Relaxation rate of a birth–death process with cooperatively repressed production

A count n = 0, 1, 2, … rises by one at rate b(n) = 16n²/(n² + 36) + 20/(n² + 25) (cooperative self-activation + cooperatively repressed production) and falls by one at rate d(n) = 0.05n(n − 1)(n − 2) + 2 min(n, 3) (three-body loss + service). Bound the generator's gap Δ, with no cut-off on n.

Bounds are rounded outwards (lower ones down, upper ones up), and the constant B in Hardy's inequality is rounded up. Percentages come from the printed bounds.

For any observable f, the differences f(n+1) − f(n) decay under a tridiagonal matrix whose row n is −d(n), a(n) = b(n) + d(n+1), −b(n+1). Constants drop out, so its lowest level is Δ. A positive trial vector with successive ratios v(n) gives Chen's Barta-type bound Δ ≥ inf κ(n), κ = a(n) − d(n)/v(n−1) − b(n+1)v(n).
With v = 1, κ runs 1.60, 0.912, 0.801, −0.723, 0.254, 1.63, …. Its least value is at n = 3, and gives no bound.
With v = 11/10, κ runs 1.48, 0.865, 0.786, −0.691, 0.212, 1.61, …. Its least value is at n = 3, and gives no bound.

From π(n+1)/π(n) = b(n)/d(n+1), the equilibrium π runs 0.619, 0.248, 0.074, 0.027, 0.014, 0.0086, 0.0050, 0.0025, …, with median 0. Hardy's inequality gives Δ ≥ 1/(4B), where B is the largest product of a tail's probability and the resistance Σ1/(πb) between it and the median. From the unrounded π, the largest is 0.38085 × 2.0189 for n ≥ 1. So Δ ≥ 1/(4 × 0.769) ≥ 0.325.

To force κ ≥ x, take p(n) = b(n+1)v(n) from the pivots p(n) = a(n) − x − b(n)d(n)/p(n−1). Long values of b, d and a are shown to five digits, but used unrounded:
n | b | d | a | p at x = 0.97, rounded down | at 0.98, up
0 | 0.8 | 0 | 2.8 | 1.83 | 1.82
1 | 578/481 | 2 | 2502/481 | 2.918 | 2.902
2 | 332/145 | 4 | 2491/290 | 4.48 | 4.454
3 | 322/85 | 6.3 | 934/85 | 4.691 | 4.65
4 | 2884/533 | 7.2 | 7681/533 | 5.135 | 5.053
5 | 2122/305 | 9 | 5782/305 | 5.793 | 5.586
6 | 508/61 | 12 | 3029/122 | 6.606 | 5.958
7 | 9.4938 | 16.5 | 32.294 | 7.61 | 5.022
8 | 10.465 | 22.8 | 41.665 | 9.341 | −6.825
9 | 7762/689 | 31.2 | 53.266 | 14.66 | –
10 | 5068/425 | 42 | 67.425 | – | –
As p(9) ≥ b(10), continue with v = 1. Then κ(10 + j) − 0.97 is at least a ratio of polynomials with no negative coefficient, so Δ ≥ 0.97. The pivot −6.825 shows that a finite block has a level at or below 0.98, so Δ ≤ 0.98.

The same two tests, with x optimized:
pivots kept | tail v | Δ ≥ | Δ ≤ | width over the best upper bound | seconds
2 | 11/10 | none | 2.04 | – | 0.6
4 | 51/50 | 0.255 | 1.45 | 123% | 0.6
6 | 1 | 0.792 | 1.12 | 34% | 0.6
7 | 1 | 0.908 | 1.030 | 13% | 0.6
9 | 1 | 0.9682 | 0.9770 | 0.91% | 0.5
11 | 1 | 0.971583 | 0.97187 | 0.030% | 0.6
13 | 1 | 0.971666 | 0.971672 | <0.001% | 0.6

So 0.971666 ≤ Δ ≤ 0.971672, a width of under 0.001% of the upper bound. Hardy reaches 33% of that bound. The test function n has ⟨b⟩/Var n ≈ 1.28/1.23, about 1.07 times that bound (uncertified).